Ising model on the bcc lattice, with J₁, J₂, J₃, W and h

The infinite bcc lattice consists of the integer points (x, y, z) with all three coordinates even or all odd, with metric R² = x² + y² + z². Each site has a spin σ = ±1, and H = Σ J σᵢσⱼ + Σ W σᵢσⱼσₖ − Σ h σᵢ, counting each pair once, with couplings labelled by symmetry class. W acts on every image of the right triangle (0,0,0), (2,0,0), (0,2,0) (12 per site).

class | R² | example | pairs per site
1 | 3 | (0,0,0) to (1,1,1) | 4
2 | 4 | (0,0,0) to (2,0,0) | 3
3 | 8 | (0,0,0) to (2,2,0) | 6

Bound the ground-state energy per site, E₀, for (J₁, J₂, J₃, W, h) = (8, 5, −1, −1, 67), (−3, 2, 1, 1, 8), (−10, 7, 7, −1, 35), (3, 2, 1, 1, 1) and (20, 12, 5, −2, 181).

With spatial averages M = ⟨σ⟩, C = ⟨σᵢσⱼ⟩ and T = ⟨σᵢσⱼσₖ⟩, the energy per site is E = 4J₁C₁ + 3J₂C₂ + 6J₃C₃ + 12WT − hM. An inequality that holds in every state of a small cluster can be averaged over all the cluster's symmetry images. That makes it a linear constraint on these moments in any configuration, periodic or not. Below, a, b, c, … are the values on a cluster's sites, in order, and brackets give the classes of their pairs. Each step adds a constraint that the last optimum violates, and minimizes E again. The steps were picked from a wider search, with the final certificate known.

For (8, 5, −1, −1, 67), E = −67M + 32C₁ + 15C₂ − 6C₃ − 12T. Term by term, E ≥ −132 at the moments (M, C₁, C₂, C₃, T) = (1, −1, −1, 1, 1).
On the pair a (0,0,0), b (1,1,1) [in class 1], L₁ = ⟨(1−a)(1−b)⟩ = 1 − 2M + C₁ ≥ 0. It was −2 at the last optimum; now linear programming gives E ≥ −68 at (1, 1, −1, 1, 1).
On (0,0,0), (2,0,0) [in class 2], L₂ = ⟨(1−a)(1−b)⟩ = 1 − 2M + C₂ ≥ 0. It was −2; now E ≥ −65 at (0, −1, −1, 1, 1).
On the triangle a (0,0,0), b (2,0,0), c (1,1,1) [ac, bc in class 1; ab in 2], ⟨(a+b+c)²⟩ = 3 + 4C₁ + 2C₂ ≥ 1, as the sum is odd, so L₃ = 1 + 2C₁ + C₂ ≥ 0. It was −2; now E ≥ −56 at (1/3, −1/3, −1/3, 1, 1).
On (0,0,0), (2,0,0), (0,2,0) [bc in class 3; abc in T], ⟨(1+a)(1−b)(1+c) + (1+a)(1+b)(1−c)⟩ = 2 + 2M − 2C₃ − 2T, so L₄ = 1 + M − C₃ − T ≥ 0. It was −2/3; now E ≥ −52 at (1/3, −1/3, −1/3, 1/3, 1).
On (0,0,0), (2,0,0), (0,2,0) [ab, ac in 2; bc in 3; abc in T], L₅ = ⟨(1−a)(1−b)(1−c)⟩ = 1 − 3M + 2C₂ + C₃ − T ≥ 0. It was −4/3; now E ≥ −48 at (1/3, −1/3, −1/3, 1, 1/3).
On the tetrahedron a (0,0,0), b (2,0,0), c (1,−1,1), d (1,1,1) [ac, ad, bc, bd in 1; ab, cd in 2], ⟨(a+b+c+d−1)²⟩ = 5 − 8M + 8C₁ + 4C₂ ≥ 1, so L₆ = 1 − 2M + 2C₁ + C₂ ≥ 0. It was −2/3; now E ≥ −91/2 at (1/2, 0, 0, 1, 1/2).
The certificate is E + 91/2 = (49/2)L₁ + (21/4)L₂ + 9L₄ + 3L₅ + (15/4)L₆, in which no term is negative. From above, a search of periodic cells suggests σ = −1 only where x + y + z ≡ 0 mod 4 (4-site cell, D0₃ order). Per cell 8 of 16, 6 of 12 and 0 of 24 pairs are antiparallel, which matches the optimum, so E₀ = −91/2.
Relative to the ordering energy (a uniformly random configuration’s energy minus this one’s), 91/2, the gap went 190%, 49%, 43%, 23%, 14%, 5.5%, 0, and dropping one constraint reopens it to 54% (L₁), 8.0% (L₄), 6.6% (L₅) or 5.5% (L₆). Dropping just L₂ costs nothing. The simpler choice of σ = +1 everywhere has moments (1, 1, 1, 1, 1), so the certificate's nonzero term is L₆ = 2, and it lies (15/4)·2 = 15/2 above the lower bound.

For (−3, 2, 1, 1, 8), E = −8M − 12C₁ + 6C₂ + 6C₃ + 12T. With L₁ to L₆, E ≥ −100/3 at (−1/3, 1, −1, −1, −1).
On the sites of L₃, (a+b−c)² ≥ 1 gives L₇ = 1 − 2C₁ + C₂ ≥ 0. It was −2; now E ≥ −32 at (1, 1, 1, −1, −1).
On (0,0,0), (2,2,0) [in class 3], L₈ = ⟨(1−a)(1−b)⟩ = 1 − 2M + C₃ ≥ 0. It was −2; now E ≥ −24 at (0, 1, 1, −1, −1).
On (2,0,0), (0,2,0), (0,0,2) [all pairs in class 3], (a+b+c)² ≥ 1 gives L₉ = 1 + 3C₃ ≥ 0. It was −2; now E ≥ −68/3 at (1/3, 1, 1, −1/3, −1).
On the sites of L₅, L₁₀ = ⟨(1+a)(1−b)(1−c)⟩ = 1 − M − 2C₂ + C₃ + T ≥ 0. It was −8/3, but (1/3, 1/3, −1/3, −1/3, −1) still reaches −68/3.
On the square a (0,0,0), b (2,0,0), c (0,2,0), d (2,2,0), add these lines, whose means follow the arrows:
  a + b + c + d → 4M
  2(ab + ac + bd + cd) → 8C₂
  2(ad + bc) → 4C₃
  3(abc + abd + acd + bcd) → 12T
Over 2⁴ states the least sum is −4, so L₁₁ = 1 + M + 2C₂ + C₃ + 3T ≥ 0. It was −8/3; now E ≥ −84/5 at (3/5, 3/5, 1/5, 1, −1).
On a (0,0,0), b (2,0,0), c (0,2,0), d (2,2,0), e (1,1,1), add:
  16e − 7(a + b + c + d) → −12M
  −8(ae + be + ce + de) → −32C₁
  2(ab + ac + bd + cd) → 8C₂
  2(ad + bc) → 4C₃
  3(abc + abd + acd + bcd) → 12T
Over 2⁵ states the least sum is −20, so L₁₂ = 5 − 3M − 8C₁ + 2C₂ + C₃ + 3T ≥ 0. It was −16/5; now E ≥ −13 at (1/2, 1/4, 0, 0, −1/2).
The certificate is E + 13 = L₂ + (5/4)L₈ + (9/8)L₁₀ + (17/8)L₁₁ + (3/2)L₁₂. Take σ = −1 only at (0,0,0), with periods (1,1,1), (−1,3,−1), (−1,−1,3) (4-site cell). Per cell 6 of 16, 6 of 12 and 12 of 24 pairs are antiparallel, which matches the optimum, so E₀ = −13.
Relative to the ordering energy, 13, the gap went 156%, 146%, 85%, 74%, 74%, 29%, 0, and dropping one constraint reopens it to 1.5% (L₂), 13% (L₁₀), 47% (L₁₁) or 29% (L₁₂). Dropping just L₈ costs nothing. As C₃ = −L₂ + (5/4)L₈ − (3/8)L₁₀ + (1/8)L₁₁, any configuration within ε of E₀ has −ε ≤ C₃ ≤ ε.

For (−10, 7, 7, −1, 35), E = −35M − 40C₁ + 21C₂ + 42C₃ − 12T. With L₁ to L₁₂, E ≥ −57 at (1/3, 5/6, 2/3, −1/3, 1).
On the tetrahedron a (2,0,0), b (0,2,0), c (1,1,1), d (0,0,2) [ac, bc, cd in 1; ab, ad, bd in 3], ⟨(a+b−c+d−1)²⟩ = 5 − 4M − 6C₁ + 6C₃ ≥ 1, so L₁₃ = 2 − 2M − 3C₁ + 3C₃ ≥ 0. It was −13/6; now E ≥ −2036/51 at (−3/17, 23/51, −5/51, −1/3, 1).
On the tetrahedron a (0,0,0), b (2,0,0), c (0,2,0), d (0,0,2) [bc, bd, cd in class 3; abc, abd, acd in T], ⟨(1−a)(1−b)(1−c)(1−d) + (1−a)(1+b)(1+c)(1+d)⟩ = 2 − 2M + 6C₃ − 6T, so L₁₄ = 1 − M + 3C₃ − 3T ≥ 0. It was −48/17; now E ≥ −103/3 at (0, 1/3, −1/3, −1/3, 0).
On the sites of L₁₂, add:
  −(a + b + c + d) → −4M
  −2(ae + be + ce + de) → −8C₁
  2(ab + ac + bd + cd) → 8C₂
  2(ad + bc) → 4C₃
  −(abc + abd + acd + bcd) → −4T
Over 2⁵ states the least sum is −4, so L₁₅ = 1 − M − 2C₁ + 2C₂ + C₃ − T ≥ 0. It was −2/3; now E ≥ −148/5 at (1/5, 1/5, −1/15, −1/3, −1/15).
On the regular tetrahedron a (0,0,0), b (2,2,0), c (2,0,2), d (0,2,2) [all pairs in class 3], ⟨(a+b+c+d−1)²⟩ = 5 − 8M + 12C₃ ≥ 1, so L₁₆ = 1 − 2M + 3C₃ ≥ 0. It was −2/5; now E ≥ −86/3 at (1/3, 1/3, 1/9, −1/9, 1/9).
The certificate is E + 86/3 = 2L₅ + (23/3)L₁₃ + (1/2)L₁₄ + (17/2)L₁₅ + (7/3)L₁₆. Take σ = −1 only where x − z ≡ 0 mod 3 (3-site cell). Per cell 4 of 12, 4 of 9 and 10 of 18 pairs are antiparallel, which matches the optimum, so E₀ = −86/3.
Relative to the ordering energy, 86/3, the gap went 99%, 39%, 20%, 3.3%, 0, and dropping one constraint reopens it to 2.3% (L₅), 17% (L₁₃), 4.7% (L₁₄), 20% (L₁₅) or 3.3% (L₁₆). For general couplings the multipliers are (h − J₂ − 4J₃ − 4W)/2 on L₅, (h − 4J₁ − 4J₂ − 4J₃ − 4W)/3 on L₁₃, (−J₂ − 8W)/2 on L₁₄, (4J₂ + 4J₃ + 4W − h)/2 on L₁₅ and (4J₁ + 4J₂ + 10J₃ + 16W − h)/3 on L₁₆. Varying h alone, the proof holds for 31 ≤ h ≤ 42. Above 42 the structure is beaten by σ = +1 everywhere, with moments (1, 1, 1, 1, 1).

For (3, 2, 1, 1, 1), E = −M + 12C₁ + 6C₂ + 6C₃ + 12T. With L₁ to L₁₆, E ≥ −12 at (0, −3/4, 1/2, 1, −1).
On a (1,1,−1), b (0,0,0), c (2,0,0), d (0,2,0), e (1,1,1), add:
  2(a + e) + b + c + d → 7M
  2(ab + ac + ad + be + ce + de) → 12C₁
  4ae + bc + bd → 6C₂
  cd → C₃
  bcd → T
Over 2⁵ states the least sum is −5, so L₁₇ = 5 + 7M + 12C₁ + 6C₂ + C₃ + T ≥ 0. It was −1; now E ≥ −217/19 at (1/19, −13/19, 9/19, 1, −1).
On a (1,1,−1), b (0,0,0), c (2,0,0), d (0,2,0), e (1,−1,1), f (−1,1,1), g (1,1,1), k (0,0,2), add:
  −(a + c + d + e + f + k) → −6M
  ab + ac + ad + be + bf + ce + cg + df + dg + ek + fk + gk → 12C₁
  ae + af + cd + ck + dk + ef → 6C₃
  aeg + afg + bcd + bck + bdk + efg → 6T
Over 2⁸ states the least sum is −6, so L₁₈ = 1 − M + 2C₁ + C₃ + T ≥ 0. It was −8/19; now E ≥ −217/23 at (1/23, −13/23, 5/23, 1, −19/23).
On the sites of L₄, ⟨(1−a)(1−b)(1+c) + (1−a)(1+b)(1−c)⟩ = 2 − 2M − 2C₃ + 2T, so L₁₉ = 1 − M − C₃ + T ≥ 0. It was −20/23; now E ≥ −35/4 at (−1/4, −1/2, 1/2, 1/2, −3/4).
The certificate is E + 35/4 = (1/32)L₁₀ + (35/16)L₁₁ + (9/32)L₁₇ + (69/16)L₁₈ + (13/16)L₁₉. Take σ = +1 only at (0,0,0), (2,0,0), (0,2,0), with periods (2,2,2), (2,−2,2), (−2,2,2) (8-site cell). Per cell 24 of 32, 6 of 24 and 12 of 48 pairs are antiparallel, which matches the optimum, so E₀ = −35/4.
Relative to the ordering energy, 35/4, the gap went 37%, 31%, 7.8%, 0, and dropping one constraint reopens it to 0.32% (L₁₀), 89% (L₁₁), 26% (L₁₇), 28% (L₁₈) or 7.8% (L₁₉). The simpler choice of σ = −1 only where x + y + z ≡ 0 mod 3 (3-site cell) has moments (1/3, 0, −1/3, 1/3, −1/3), so the certificate's nonzero terms are L₁₀ = 4/3, L₁₇ = 16/3 and L₁₈ = 2/3, and it lies (1/32)·(4/3) + (9/32)·(16/3) + (69/16)·(2/3) = 53/12 above the lower bound.

For (20, 12, 5, −2, 181), E = −181M + 80C₁ + 36C₂ + 30C₃ − 24T. With L₁ to L₁₉, E ≥ −432/5 at (2/5, −1/5, 1/5, −1/15, 2/15).
On the centred tetrahedron a (0,0,0), b (2,2,0), c (1,1,1), d (2,0,2), e (0,2,2) [ac, bc, cd, ce in 1; ab, ad, ae, bd, be, de in 3], ⟨(a+b+c+d+e−2)²⟩ = 9 − 20M + 8C₁ + 12C₃ ≥ 1, so L₂₀ = 2 − 5M + 2C₁ + 3C₃ ≥ 0. It was −3/5; now E ≥ −426/5 at (2/5, −1/5, 1/5, 2/15, 1/3).
On a cluster of 9 sites, optimized weights (not listed), checked on all 2⁹ states, give L₂₁ = 14 − 33M + 17C₁ + 10C₂ + 5C₃ − 5T ≥ 0. It was −8/5; now E ≥ −163/2 at (1/2, 0, 1/3, 1/6, 1/3).
The certificate is E + 163/2 = (587/16)L₁ + (103/16)L₅ + 2L₁₄ + 2L₂₀ + (37/16)L₂₁. Take σ = −1 only where 3x − z ≡ 0 mod 8 (4-site cell). Per cell 8 of 16, 4 of 12 and 10 of 24 pairs are antiparallel, which matches the optimum, so E₀ = −163/2.
Relative to the ordering energy, 163/2, the gap went 6.0%, 4.5%, 0, and dropping one constraint reopens it to 19% (L₁), 3.1% (L₅), 4.9% (L₁₄), 1.2% (L₂₀) or 4.5% (L₂₁). The simpler choice of σ = −1 only where z ≡ 0 mod 3 (3-site cell, C11b order) has moments (1/3, −1/3, 5/9, 1/9, 1/3), so the certificate's nonzero terms are L₅ = 8/9 and L₂₁ = 16/9, and it lies (103/16)·(8/9) + (37/16)·(16/9) = 59/6 above the lower bound.

The searches whose results were kept took 2 s.